Lowest level of a nonomino with attractive, hard and free walls

A B · ·
C D E ·
F G H I

In the union of these 9 unit squares, a particle has the energy ∫|∇ψ|² + ∮αψ², so that ∂ψ/∂n + αψ = 0 on the boundary. Here α = 0 (free, or Neumann) along the right of B and the right of I; α = ∞ (hard, ψ = 0) along the left of ACF, the top of E and the top of I; and α = −2 on every other wall. Bound the lowest eigenvalue λ, in the continuum, and decide its sign. Which shared edges matter most to the lower bound?

Bounds are rounded outwards (lower ones down, upper ones up). Gaps and losses come from the printed numbers.

Along a straight run of squares, the energy per unit probability is at least the lowest level of an interval with the same length and end coefficients.

direction | runs | length | α at the ends | level ≥
along x | AB | 2 | 0, ∞ | 0.616
along x | CDE | 3 | −2, ∞ | −4.000
along x | FGHI | 4 | 0, ∞ | 0.154
along y | ACF, BDG | 3 | −2, −2 | −4.039
along y | EH | 2 | −2, ∞ | −3.995
along y | I | 1 | −2, ∞ | −3.668

No square's two runs are cheaper than C's, so slicing gives λ ≥ −8.039.

From above, try a piecewise bilinear ψ with these corner values:

 0  0  0  ·  ·
 0  0  0  0  ·
 0  1  2  0  0
 0  9 15 19 20

Summed over A to I, ∫|∇ψ|² = (0 + 0 + 4 + 16 + 16 + 310 + 760 + 1578 + 2284)/6 = 828 and ∫ψ² = (0 + 0 + 4 + 28 + 16 + 364 + 2014 + 3696 + 4564)/36 = 1781/6. The integral of ψ² is 2534/3 where α = −2. So λ ≤ −5168/1781 ≤ −2.901.

Hersch's method gives each shared edge its own number p, and adds p∫ψ² over that edge to the energy on one side and −p∫ψ² on the other, which changes nothing in total. Each square then separates into intervals with these Robin coefficients at their ends (α at walls), and λ is at least the lowest square's level. The table gives each interval's two coefficients and its ground state, with rounded constants and coordinates measured within the square, and adds up the exact levels, each rounded down.

square | x ends: ground state | y ends: ground state | level ≥
A | (∞, −0.78): sin(0.795x) | (−0.39, −2): cosh(2.09y − 0.19) | 0.631 − 4.373 = −3.742
B | (0.78, 0): cos(0.783(1−x)) | (−0.35, −2): cosh(2.09y − 0.17) | 0.613 − 4.361 = −3.748
C | (∞, −0.93): sin(0.455x) | (−1.93, 0.39): cosh(1.98(1−y) + 0.20) | 0.207 − 3.921 = −3.714
D | (0.93, 0.05): cos(0.874x − 0.82) | (−2.08, 0.35): cosh(2.12(1−y) + 0.17) | 0.763 − 4.508 = −3.745
E | (−0.05, −2): cosh(2.07x − 0.024) | (−0.81, ∞): sin(0.741(1−y)) | −4.278 + 0.548 = −3.730
F | (∞, −0.91): sin(0.515x) | (−2, 1.93): cosh(2.00(1−y) + 2.0) | 0.265 − 4.006 = −3.741
G | (0.91, −0.32): sin(0.499x + 0.50) | (−2, 2.08): sinh(2.00(1−y) + 2.0) | 0.248 − 3.995 = −3.747
H | (0.32, 0.08): cos(0.612x − 0.48) | (−2, 0.81): cosh(2.03(1−y) + 0.42) | 0.374 − 4.121 = −3.747
I | (−0.08, 0): cosh(0.287(1−x)) | (−2, ∞): sinh(1.92(1−y)) | −0.083 − 3.668 = −3.751

Hence λ ≥ −3.751, set by I. Subdividing tightens this. Each row below uses the optimal p on its grid for the lower bound, and Rayleigh–Ritz with piecewise biquadratic functions for the upper one. The best trial state's kinetic energy is 4.66. Graded parts grow as 1:3:5:… from both ends.

parts per side | numbers p | functions | lower | upper | gap/kinetic energy | time
1 | 11 | 38 | −3.747 | −3.600 | 3.2% | 8 ms
2 equal | 58 | 150 | −3.728 | −3.671 | 1.2% | 20 ms
4 graded | 260 | 590 | −3.707 | −3.684 | 0.49% | 40 ms
8 graded | 1096 | 2334 | −3.6974 | −3.6883 | 0.20% | 0.1 s
16 graded | 4496 | 9278 | −3.6935 | −3.6897 | 0.082% | 0.6 s

The attraction pulls λ below zero, which the bilinear trial state is the first to prove.

The undivided squares give −3.747 with optimal p. Here one edge at a time is held at p = 0, a plain Neumann cut, and the others are re-optimized.

edge | size of its best p | λ ≥ | loss
A–B | 0.78 | −3.955 | 0.208
F–G | 0.91 | −3.934 | 0.187
G–H | 0.32 | −3.899 | 0.152
D–G | 2.08 | −3.801 | 0.054
E–H | 0.82 | −3.798 | 0.051
H–I | 0.08 | −3.797 | 0.050
C–F | 1.94 | −3.755 | 0.008
C–D | 0.93 | −3.749 | 0.002
B–D | 0.35 | −3.747 | <0.001
A–C | 0.39 | −3.747 | <0.001
D–E | 0.05 | −3.747 | <0.001